Enclosing the natural occupation numbers of NSe

NSe has a bond of 1.65 Å, with z pointing from N to Se. Ĥ is the Coulomb Hamiltonian of 11 electrons (30 more are frozen) in 8 orbitals: 8σ² 9σ² 10σ² 4π⁴ 5π¹ of Hartree–Fock (ROHF) in cc-pVTZ, and the 2 virtual combinations closest to the STO-3G space. Its rounded integrals define a finite-basis problem, not the continuum one. Energies are in mEh, with totals counted from E(ROHF) = −2454.257 Eh. The spin-averaged Fock levels are 8σ −1164 (62% on N), 9σ −781 (63% on Se), 10σ −519 (61% on N), 4π −453 (56% on Se), 5π −163/72 and 11σ 385 (60% on Se). Percentages are uncertified weights of orbitals on atoms and, below, of vectors in excitations i → a of the ROHF determinant (only the largest are listed).

ψ is the lowest of 252 ²B₁ states (in C₂v), and n₁ ≥ … ≥ n₈ are the eigenvalues of its spin-summed one-electron density matrix. Given sharp floors L under its energy and β under the next level, bound them from the energies E and occupations of trial states φ: Ritz vectors in the Hartree–Fock determinant's Krylov spaces. Bounds are rounded outwards. Widths are taken from the printed bounds; other table entries, intermediate steps and diagnostics use unrounded values.

As an exception, sums of occupations come from their rounded bounds. The margin (±) from Weyl's inequality is rounded up.

The second ²B₁ level (90% 4π → 5π), rounded down, is β = 62. A verified Cholesky factorization of Ĥ − β plus a rank-one term proves that only ψ lies below it (this step needs the whole matrix, and is not timed below). A converged Temple bound gives L ≈ −99.706. By Eckart, the angle between φ and ψ has sin²θ ≤ (E − L)/(β − L). Half of any orbital's occupation is a probability, sin²α, and no measurement separates two states by more than their angle, so α moves by at most θ. By min–max this holds for each n_k.

Krylov 4 lies 3.6564 above L, so θ ≤ arcsin √(3.6564/161.706) ≈ 0.1510. Its n₇ = 0.1000 has α = 0.2255, so ψ's lies between 2 sin²(0.2255 − θ) and 2 sin²(0.2255 + θ), in [0.011, 0.271]. Its n₅ = 1.9101 has α = 1.3572, so ψ's lies between 2 sin²(1.3572 − θ) and 2 sin²(1.3572 + θ), in [1.745, 1.993]. Weyl's inequality with the trace distance gives only n₇ = 0.1000 ± 0.301, which does not even prove it positive. The last column divides by the uncertified true n₇ = 0.115.
φ | dimension | ms to find φ | E − L | θ ≤ | true θ (uncertified) | n₅ of φ | of ψ | n₇ of φ | of ψ | width/n₇
ROHF | 1 | <0.1 | 99.7 | 0.904 | 0.33 | 2 | [0.766, 2] | 0 | [0, 1.234] | 11
Krylov 2 | 2 | 0.6 | 20.2 | 0.362 | 0.20 | 1.9620 | [1.540, 2] | 0.0447 | [0, 0.480] | 4.2
Krylov 4 | 4 | 1 | 3.66 | 0.151 | 0.11 | 1.9101 | [1.745, 1.993] | 0.1000 | [0.011, 0.271] | 2.3
Krylov 6 | 6 | 1 | 0.885 | 0.0741 | 0.057 | 1.8901 | [1.813, 1.948] | 0.1190 | [0.058, 0.199] | 1.2
Krylov 8 | 8 | 2 | 0.189 | 0.0342 | 0.024 | 1.8909 | [1.857, 1.920] | 0.1181 | [0.087, 0.153] | 0.57
Krylov 12 | 12 | 2 | 0.00654 | 0.00637 | 0.0047 | 1.8943 | [1.888, 1.900] | 0.1150 | [0.109, 0.121] | 0.10
Krylov 16 | 16 | 3 | 0.000295 | 0.00136 | 0.0011 | 1.8947 | [1.8935, 1.8960] | 0.1147 | [0.1134, 0.1160] | 0.023

With Krylov 16's θ ≤ 0.00136:
occupation | φ's natural orbital | in φ | α | in ψ
n₁ | 59% 8σ | 1.9972 | 1.5332 | [1.99696, 1.99737]
n₂ | 68% 9σ | 1.9906 | 1.5021 | [1.99019, 1.99094]
n₃ | 99% 4π | 1.9670 | 1.4420 | [1.9663, 1.9678]
n₄ | 84% 10σ | 1.9637 | 1.4356 | [1.9629, 1.9645]
n₅ | 100% 4π | 1.8947 | 1.3393 | [1.8935, 1.8960]
n₆ | 99% 5π | 1.0316 | 0.8012 | [1.0289, 1.0344]
n₇ | 100% 5π | 0.1147 | 0.2418 | [0.1134, 0.1160]
n₈ | 100% 11σ | 0.0405 | 0.1428 | [0.0397, 0.0413]

The weak occupations, from n₇ on, add up to [0.1531, 0.1573], while 11 less the others gives [0.148, 0.162]. Between 0.02 and 1.98, a common rule for choosing active orbitals, lie n₃ to n₈, and provably no others. Lowering L by 0.1 would widen n₇ to [0.092, 0.139], by 1 to [0.052, 0.199] and by 10 to [0, 0.436].

Varying N–Se, with new orbitals, Krylov 16 gives:
N–Se | E − L | β − L | θ ≤ | n₅ of φ | of ψ | n₇ of φ | of ψ
1.65 Å | 0.000295 | 162 | 0.00136 | 1.8947 (4π) | [1.8935, 1.8960] | 0.1147 (5π) | [0.1134, 0.1160]
1.90 Å | 0.000306 | 116 | 0.00163 | 1.8175 (4π) | [1.8155, 1.8194] | 0.1911 (5π) | [0.1891, 0.1930]
2.20 Å | 0.0248 | 87 | 0.0170 | 1.6445 (4π) | [1.618, 1.671] | 0.3618 (5π) | [0.336, 0.389]
2.60 Å | 0.360 | 81 | 0.0668 | 1.2732 (4π) | [1.142, 1.399] | 0.7285 (5π) | [0.602, 0.859]

So n₇ rises at each step from 1.65 Å to 2.60 Å.